Casimir bounds for Cr₄Cu as a centred tetrahedron

Sites 1, 2, 3, 4 are Cr³⁺ (s = 3/2); site 5 is Cu²⁺ (s = 1/2). H = Σ J Sᵢ·Sⱼ over 10 bonds (model values, cm⁻¹):
J = 10 on 1–2, 1–3, 1–4, 2–3, 2–4, 3–4
J = −10 on 1–5, 2–5, 3–5, 4–5
Bound E₀, the lowest of its 512 energies, by splitting H into solvable pieces.

Bounds are rounded outwards (lower ones down, upper ones up). Gaps come from the printed bounds.

If H is a sum of pieces, E₀ is at least the sum of their lowest eigenvalues. S(A) sums the spins on the sites A, so S(A)² = Σ s(s+1) + 2Σ Sᵢ·Sⱼ. Two such spins of sizes a and b, coupled to c (written a ⊗ b → c), have S(A)·S(B) = [c(c+1) − a(a+1) − b(b+1)]/2. Images are under the 24 symmetries generated by (3 4), (1 2) and (2 3).

Minimizing each bond, E₀ ≥ −6×10×(3/2)×(3/2 + 1) − 4×10×(1/2)×(3/2) = −255. That would need S₁·S(2,3,4) = −3×3.75 = −11.25, below its minimum −8.25.

A star is a site with some of its neighbours. A linear program shares the couplings among stars:
  5 S₁·S(2,3,4) ≥ −5×(3/2)×(9/2 + 1) = −41.25; likewise S₂·S(1,3,4), S₃·S(1,2,4) and S₄·S(1,2,3)
  −10 S₁·S₅ ≥ −10×(3/2)×(1/2) = −7.5; likewise S₂·S₅, S₃·S₅ and S₄·S₅
Pairs in several pieces get their full J: 2×5 = 10 on 1–2 (and pairs equivalent by symmetry). So E₀ ≥ −4×41.25 − 4×7.5 = −195. No weights do better: ⟨Sᵢ·Sⱼ⟩ = −2.75 on 1–2, 1–3, 1–4, 2–3, 2–4, 3–4; 0.75 on 1–5, 2–5, 3–5, 4–5 obeys all such inequalities at this energy. But it makes S(1,2,3,4)² = 15 + 2×(−6×2.75) = −18, below its minimum 0.

Adding cliques:
  5 S(1,2,3,4)² ≥ 0
  −10 S₁·S₅ ≥ −10×(3/2)×(1/2) = −7.5; likewise S₂·S₅, S₃·S₅ and S₄·S₅
Subtract the squares' s(s+1) terms, 20×3.75 = 75. So E₀ ≥ −4×7.5 − 75 = −105. Bicliques such as S(1,2)·S(3,4,5) gain nothing.

S(A)², S(B)² and S(A)·S(B) commute, so mixed pieces are solvable too, bonded or not:
  −10 S₅·S(1,2,3,4) + 5 S(1,2,3,4)² is least at 1/2 ⊗ 0 → 1/2: −10×0 + 5×0 = 0
Subtract the squares' s(s+1) terms, 20×3.75 = 75. So E₀ ≥ −75.

Any state's mean energy bounds E₀ from above. A collinear state with 2, 3 down frustrates 1–4, 2–3, 2–5, 3–5 and gives −4×22.5 − 2×7.5 + 2×7.5 + 2×22.5 = −45. In a coupled state Sᵢ acts as gᵢS(A) (projection theorem), with g = 1 at first. Joining A to B adds the energy K times the product S(A)·S(B), where K = Σ J gᵢgⱼ over the bonds between them:
  Align S(1,4) to 3: g = 1/2, inner bonds 10×2.25 = 22.5.
  Align S(2,3) to 3: g = 1/2, inner bonds 10×2.25 = 22.5.
  S(1,4) with S(2,3), 3 ⊗ 3 → 0: product (0 − 12 − 12)/2 = −12, K = 4×10×(1/2)×(1/2) = 10, energy −120.
So E₀ ≤ 2×22.5 − 120 = −75, with S = 1/2 carried by S₅.

method | certified E₀ | relative gap to −75.000
10 bonds | ≥ −255.000 | 240%
+ 55 stars | ≥ −195.000 | 160%
+ 16 cliques | ≥ −105.000 | 40%
+ 25 bicliques | ≥ −105.000 | 40%
1 piece as above | ≥ −75.000 | 0
SDP, ⟨O†O⟩ ≥ 0 for O linear in the spins (2 moments, <0.1 s) | ≥ −78.751 | 5.0%
SDP, O quadratic (7 moments, <0.1 s) | ≥ −75.0001 | <0.001%
collinear | ≤ −45.000 | 40%
coupled | ≤ −75.000 | 0

The bounds meet: E₀ = −75 cm⁻¹ exactly, and the coupled state minimizes every piece of the last split at once.